Rydberg blockade on a 12-site patch of the Lieb lattice, at detuning Δ = −1

12 atoms sit on a square grid of spacing 1 (dots are empty):
  .  .  1  .
  .  2  3  4
  5  .  6  .
  7  8  9 10
  .  . 11  .
  .  . 12  .
A radius of 1.6 blockades 21 pairs: 1–2, 1–3, 1–4, 2–3, 2–5, 2–6, 3–4, 3–6, 4–6, 5–7, 5–8, 6–8, 6–9, 6–10, 7–8, 8–9, 8–11, 9–10, 9–11, 10–11, 11–12. No such pair may be doubly excited. In units of half the Rabi frequency, H = −Σ σˣᵢ − Δk on the allowed configurations, where k counts excited atoms and Δ = −1. Bound the lowest energy E₀.

Bounds, including those on Hψ/ψ, ⟨k⟩ and the cliques' levels, are rounded outwards (lower ones down, upper ones up). Widths come from the printed bounds.

Keeping the blockade only inside the cliques {1,3,4}, {2,6}, {5,7,8}, {9,10,11}, {12} enlarges the space, which can only lower the energy. Each clique is then a superatom whose drive grows as √size, with lowest level −(−1 + √(1 + 4×3))/2 > −1.303, −(−1 + √(1 + 4×2))/2 = −1 and −(−1 + √(1 + 4×1))/2 > −0.619, so E₀ ≥ −3×1.303 − 1 − 0.619 = −5.528.

Off-diagonal elements are ≤ 0, so E₀ ≥ min Hψ/ψ for any ψ > 0 (Barta). The N(k) configurations with k excitations leave at most F(k) atoms free to be excited. Take ψ = 0.47ᵏ. Then Hψ/ψ (last column) is lowest for an excited set that leaves the most free:
k | N | such a set | its free atoms | F | −k/0.47 + k − 0.47F ≥
0 | 1 | {} | {1…12} | 12 | −5.64
1 | 12 | {12} | {1…10} | 10 | −5.83
2 | 45 | {7,12} | {1,2,3,4,6,9,10} | 7 | −5.55
3 | 63 | {2,4,7} | {9,10,11,12} | 4 | −5.27
4 | 30 | {2,4,7,12} | {9,10} | 2 | −5.46
5 | 3 | {2,4,7,9,12} | {} | 0 | −5.64
So this ψ gives E₀ ≥ −5.83. From above, ψ = 0.4ᵏ weights the rows by N×0.16ᵏ ≈ 1, 1.92, 1.15, 0.258, 0.0197, 0.000315. The unrounded weights give ⟨k⟩ ≥ 1.167, so E₀ ≤ −(−1 + 2/0.4)⟨k⟩ ≤ −4.66.

Now let ψ be any function of k. Barta gives E₀ ≥ −5.6 if every ratio r(k) = ψ(k+1)/ψ(k) has F(k)r(k) ≤ 5.6 + k − k/r(k−1). Rounding each down:
  r(0) = 5.6/12 → 0.4666
  r(1) = (5.6 + 1 − 1/0.4666)/10 → 0.4456
  r(2) = (5.6 + 2 − 2/0.4456)/7 → 0.4445
  r(3) = (5.6 + 3 − 3/0.4445)/4 → 0.4627
  r(4) = (5.6 + 4 − 4/0.4627)/2 → 0.4775
and finally 5.6 + 5 − 5/0.4775 ≈ 0.13 ≥ 0. This is a tridiagonal eigenproblem with squared off-diagonals (k+1)F(k) = 12, 20, 21, 16, 10. Rayleigh's upper bound replaces F(k) by its mean (k+1)N(k+1)/N(k), giving 12, 2²×45/12 ≈ 15.0, 3²×63/45 ≈ 12.6, 4²×30/63 ≈ 7.62, 5²×3/30 ≈ 2.50.

Or each excited atom brings its own factor:
atoms | neighbours | factor | true occupation ≈
12 | 12: {11} | 0.6 | 0.22
7 | 7: {5,8} | 0.43 | 0.15
1 | 1: {2,3,4} | 0.43 | 0.10
4 | 4: {1,3,6} | 0.5 | 0.13
5 | 5: {2,7,8} | 0.43 | 0.10
10 | 10: {6,9,11} | 0.43 | 0.13
2 | 2: {1,3,5,6} | 0.5 | 0.10
3 | 3: {1,2,4,6} | 0.33 | 0.08
9 | 9: {6,8,10,11} | 0.42 | 0.09
11 | 11: {8,9,10,12} | 0.43 | 0.06
8 | 8: {5,6,7,9,11} | 0.43 | 0.07
6 | 6: {2,3,4,8,9,10} | 0.43 | 0.05
Of the 154 configurations, none is worse than the first of these three:
  {3,7,9,12} excited, none free: 4 − 1/0.33 − 1/0.43 − 1/0.42 − 1/0.6 ≥ −5.404
  {3,5,9,12} excited, none free: 4 − 1/0.33 − 1/0.43 − 1/0.42 − 1/0.6 ≥ −5.404
  {7} excited, {1,2,3,4,6,9,10,11,12} free: 1 − 1/0.43 − 4×0.43 − 2×0.5 − 0.33 − 0.42 − 0.6 ≥ −5.396
So E₀ ≥ −5.404, against −5.83 with one factor.

Barta's and Rayleigh's bounds, each optimized separately, with parameters counted after symmetry and widths relative to the 4.749 that driving provably gains:
  ψ(k), from the two tridiagonal eigenvalues (5 parameters): [−5.5992, −4.6783], 19%
  a factor per excited atom (12 parameters): [−5.3521, −4.7406], 13%
  × a function of k (16 parameters): [−5.0634, −4.7426], 6.8%
  × a factor per free atom (25 parameters, 0.1 s): [−4.7776, −4.7488], 0.61%
  × pair factors at distance 2 in the blockade graph (45 parameters, 0.1 s): [−4.7671, −4.7489], 0.38%
  eigenvector (all 154 configurations): [−4.7491, −4.7490]

Eigenvectors also give E₀ ≥ −4.4442 at Δ = −1.25 and −5.0876 at −0.75. By concavity in Δ, the ground state's ⟨k⟩ lies between 4(4.749 − 4.4442) = 1.2192 and 4(5.0876 − 4.749) = 1.3544.